Is there a gap in a qubit chain with the move 101 ↔ 110?

Each site of an infinite chain has the states |0⟩, |1⟩, and H = Σhᵢ, where hᵢ acts on 3 consecutive sites as P₁ + P₂, with orthogonal projectors on
P₁: 2|101⟩ + |110⟩
P₂: |000⟩
Bound Δ, the infimum of the positive spectrum over all finite defects and domain walls between zero-energy states.

All bounds are rounded outwards (lower ones down, upper ones up). The percentage width comes from the printed bounds, as does the percentage after “at least”, which is rounded down.

The moves conserve the count N(1). Up to period 3, the repeating patterns on which no term acts are 1 and 001.

Upper bounds. H maps a finite defect in such patterns only to other shapes and positions of it, and any positive level among these is at least Δ (z is the Bloch phase per step, tried at ±1). A search of hundreds of defects for low levels gave these examples:
- …010010 100 111… and …001001 1000 111… form a closed class, which stays in place. On it 5H = [[4,2], [2,6]]. Here the lowest level is (5 − √5)/5 ≤ 0.5528.
- …111 0 111… only hops, in steps of 1. On it 5H = 5 + 2z + 2z⁻¹. At z = −1 this is 1/5.
- …001001 100100…, …010010 1 010010…, …010010 110 001001…, …001001 1010 001001… and …001001 1100 001001… form a closed class, which stays in place. On it 5H = [[1,2,0,0,0], [2,8,2,0,0], [0,2,10,2,0], [0,0,2,10,2], [0,0,0,2,11]]. Here the lowest level is at most 0.08770.
- …111 00 111… reaches more than 1000 shapes. Keeping 3, 10, 40, 200, 1000 of them, always adding the narrowest neighbour (widths up to 4, 11, 41, 201, 1001), and minimizing ⟨H²⟩/⟨H⟩, which ignores zero modes, gives Δ ≤ 0.106, 0.0766, 0.0766, 0.0766, 0.0766, the last at z = 1.

On 4 sites, h₁+h₂ splits the strings on which it acts into connected classes:
0000: 2
0001 (and 1 more with this spectrum): 1
0101 0110 (and 1 more with this spectrum): [[4,2], [2,1]]/5, eigenvalues 0, 1
1011 1101 1110: [[4,2,0], [2,5,2], [0,2,1]]/5, eigenvalues 0, 3/5, 7/5

On 5 sites, h₁+h₂+h₃ has these classes:
00000: 3
00001 (and 1 more with this spectrum): 2
00010 (and 3 more with this spectrum): 1
00101 00110 (and 1 more with this spectrum): [[4,2], [2,1]]/5, eigenvalues 0, 1
01011 01101 01110: [[4,2,0], [2,5,2], [0,2,1]]/5, eigenvalues 0, 3/5, 7/5
10100 11000: [[4,2], [2,6]]/5, characteristic polynomial 5x² − 10x + 4, eigenvalues (5 − √5)/5, (5 + √5)/5
10101 10110 11001 11010 11100: [[8,2,2,0,0], [2,5,0,2,0], [2,0,1,0,0], [0,2,0,5,2], [0,0,0,2,1]]/5, characteristic polynomial x(625x⁴ − 2500x³ + 3150x² − 1300x + 89), eigenvalues 0, 0.0847, 0.650, 1.35, 1.92
10111 11011 11101 11110: [[4,2,0,0], [2,5,2,0], [0,2,5,2], [0,0,2,1]]/5, characteristic polynomial x(x − 1)(25x² − 50x + 17), eigenvalues 0, (5 − 2√2)/5, 1, (5 + 2√2)/5

Lower bounds. Let εₘ be the least nonzero level of m consecutive terms with open ends. Terms more than 2 apart commute, so their products are ≥ 0, and ‖h‖ ≤ 1. Squaring the block and adding its translates, as Knabe did, then gives Δ ≥ (mεₘ − 2²)/(m − 2), which no length below makes positive. More flexibly, a semidefinite program makes Σᵢⱼhᵢhⱼ/(m − |i − j|) − γΣhᵢ/m + Y⊗1 − 1⊗Y ≥ 0 on the block, where Y acts on the excited states of m − 1 terms, within each class of strings that they connect. Over all translates Y cancels and only distant products are missing, so H² ≥ γH and Δ ≥ γ.
m | largest matrix | εₘ ≥ | in the class of | unknowns in Y | γ | seconds
3 | 5 | 0.0847 | 10101 | 8 | fails (≈ −0.83) | 0.03
4 | 9 | 0.0769 | 101010 | 31 | fails (≈ −0.79) | 0.05
5 | 14 | 0.0728 | 1010101 | 107 | 0.0348 | 0.2
6 | 28 | 0.0716 | 10101011 | 366 | 0.0662 | 0.5
7 | 48 | 0.0713 | 101010111 | 1200 | 0.0730 | 2
8 | 90 | 0.0712 | 1010101111 | 4036 | 0.0752 | 21
9 | 165 | 0.0712 | 10101011111 | – | not run | 0.3

What mattered at m = 7. Each version of that inequality is limited by a worst block state (uncertified), whose products at distance 0, 1, … add up to about the best γ, in units of its energy. With Y = 0 it has ≈0, ≈0, ≈0, 49, 3, 47, 1% of its energy on successive terms, whereas Y forces equal shares.
version | % of its energy in the leading parts of h | products by distance | γ
Y = 0 | P₁: 99, P₂: 1 | 1.000, −0.059, −1.219, ≈0, ≈0, ≈0, ≈0 | none
no products beyond distance 2 | P₁: 100 | 1.000, −0.310, −0.829 | none
full | P₁: 100 | 1.0000, −0.2549, −0.6768, 0.0038, 0.0006, 0.0003, 0.0001 | 0.0730

So 0.0752 ≤ Δ ≤ 0.0766, a width of 1.8% of the upper bound. The level ε₉ ≤ 0.0713, with <1, 1, 2, 6, 15, 33, 18, 24, 1% of its energy on successive terms, lies at least 5.1% below Δ: the ends put it inside the bulk gap.